Stretching zero-point energy of 1-methyltetrazole

Consider the 4 bonds to hydrogen of 1-methyltetrazole (SMILES Cn1cnnn1), leaving out all other motion: 1 and 2 are C–H (1.099 Å, a = 1.93 Å⁻¹); 3 is C–H (1.098 Å, a = 1.92 Å⁻¹); 4 is C–H (1.089 Å, a = 1.88 Å⁻¹). With Δrᵢ a bond's extension and aᵢ its Morse parameter, let xᵢ = aᵢΔrᵢ ∈ ℝ, pᵢ = −i∂/∂xᵢ and yᵢ = 1 − exp(−xᵢ). Wilson's kinetic matrix and B3LYP/def2-SVP force constants, rounded and without couplings under 0.4%, give symmetric matrices g and f. In cm⁻¹, H = p·gp + y·fy, with

p·gp = 67.5(p₁² + p₂²) + 66.8p₃² + 64.1p₄² − 3.4p₁p₂ − 3.5(p₁p₃ + p₂p₃),
y·fy = 36300(y₁² + y₂²) + 37200y₃² + 41800y₄² + 390y₁y₂.

Bound its lowest eigenvalue E. All claims are about this model, not about experiment.

Bounds, including any figure marked "at least", are rounded outwards (lower ones down, upper ones up); within lower bounds, ε and d·η/2 are rounded up, and the bonds' energies down, while the full N is shrunk slightly. The percentages below come from the printed numbers.

Uncoupled, each bond would be a Morse oscillator with energy √(gᵢᵢfᵢᵢ) − gᵢᵢ/4, in all 2·1548.4524 + 1559.6756 + 1620.8562 = 6277.4366. Since |2gᵢⱼpᵢpⱼ| ≤ ε(gᵢᵢpᵢ² + gⱼⱼpⱼ²) for ε = |gᵢⱼ|/√(gᵢᵢgⱼⱼ), and likewise for f, paying for the cross terms leaves the shares (0.947, 0.947, 0.946, 1) of the gᵢᵢ and (0.994, 0.994, 1, 1) of the fᵢᵢ. So E ≥ 2·1502.72 + 1517.42 + 1620.85 = 6143.71, and with one quantum in bond 1 the next level is at least 9053.27.

Completing a square with any vector field F(x) gives p·gp ≥ div F − F·g⁻¹F. Take F = N(y − η) for a matrix N with diagonal d, so that div F = Σdᵢ(1 − yᵢ), and put η = f⁻¹d/2. What remains is a quadratic form, and

E ≥ tr N − d·η/2 whenever f − Nᵀg⁻¹N ⪰ 0.

For N = diag(1528.7, 1528.7, 1534.8, 1636.8) that matrix has the pivots 1630, 1330, 5.10, 4.15, and E ≥ 6229 − 63.88. The choice N = √(gf) makes the matrix vanish. Its trace is half the sum of the harmonic frequencies 3061.3, 3161.3, 3189.7, 3273.8, which before their rounding is at least 6343.0014. It has d = (1565.01, 1565.01, 1576.11, 1636.88) and η = (0.0214, 0.0214, 0.0212, 0.0196), whose unrounded values give d·η/2 ≤ 66.2753. A rounded version that passes the test exactly is N = [1565, −15.65, −20.83, 0; −15.65, 1565, −20.83, 0; −20.43, −20.43, 1576.1, 0; 0, 0, 0, 1636.88], which gives 6276.705.

From above, take the product of exp(−bᵢ(1 − mᵢ)xᵢ + bᵢyᵢ), with b = (23.19, 23.19, 23.6, 25.54) and means ⟨y⟩ = m = (0.0214, 0.0214, 0.0212, 0.0196). Its energy is 3105.870 (kinetic) + 3105.544 (variances) + 66.204 (m·fm). Ritz's method multiplies it by polynomials in y. Each distance below is to the best opposite bound, 6276.732821 or 6276.732823, relative to the anharmonic correction 66.2753.

method | bound | distance | time
N diagonal | ≥ 6165.12 | 168% | 30 ms
N on bonds that meet (10 entries) | ≥ 6276.7261 | 0.010% | 30 ms
N full (16 entries) | ≥ 6276.7261 | 0.010% | 2 ms
degree 0 (1 function) | ≤ 6277.62 | 1.3% | 30 ms
degree 2 (15 functions) | ≤ 6276.746 | 0.020% | 30 ms
degree 4 (70 functions) | ≤ 6276.732843 | 3.3×10⁻⁵% | 40 ms
degree 6 (210 functions) | ≤ 6276.732823 | 3.0×10⁻⁶% | 50 ms

Temple's inequality, with the variance 0.001250 at degree 6 and the next level's bound 9053.27, gives E ≥ 6276.732821. That beats the full N. So 6276.732821 ≤ E ≤ 6276.732823 for 1-methyltetrazole, and the uncoupled value is too high by at least 0.70.

Forcing some entries of N to zero, and maximizing its trace again, shows what the 4 kinds of pair with the largest |NᵢⱼNⱼᵢ| are worth; the loss is the fall in the lower bound. Couplings are relative to the geometric mean of the diagonal, and the correlation of the y's is the Ritz state's.

pairs | bonds | in g | in f | correlation | loss
(1,3) (2,3) | C–H, C–H | −0.026 | 0 | −0.013 | 57
(1,2) | C–H, C–H | −0.025 | 0.005 | −0.015 | 31
(1,4) (2,4) | C–H, C–H | 0 | 0 | 0.000 | <0.3
(3,4) | C–H, C–H | 0 | 0 | 0.000 | <0.3

For other masses, recalculate the full N, and the Ritz value at degree 6 with b and m adapted to the new g. A deuteron on bond 1 makes g₁₁ = 36.37 and 5867.8341 ≤ E ≤ 5867.8420. A deuteron on bond 3 makes g₃₃ = 35.99 and 5864.8217 ≤ E ≤ 5864.8297. A deuteron on bond 4 makes g₄₄ = 34.56 and 5849.1485 ≤ E ≤ 5849.1552. In this model deuterium therefore prefers bond 4 (C–H), by at least 15 cm⁻¹.

Gaps and ratios use the printed bounds unless stated. Intermediate decimals and uncertified values are each rounded from full precision. The final lower bound is from Temple's inequality. The rounded N that is printed proves less.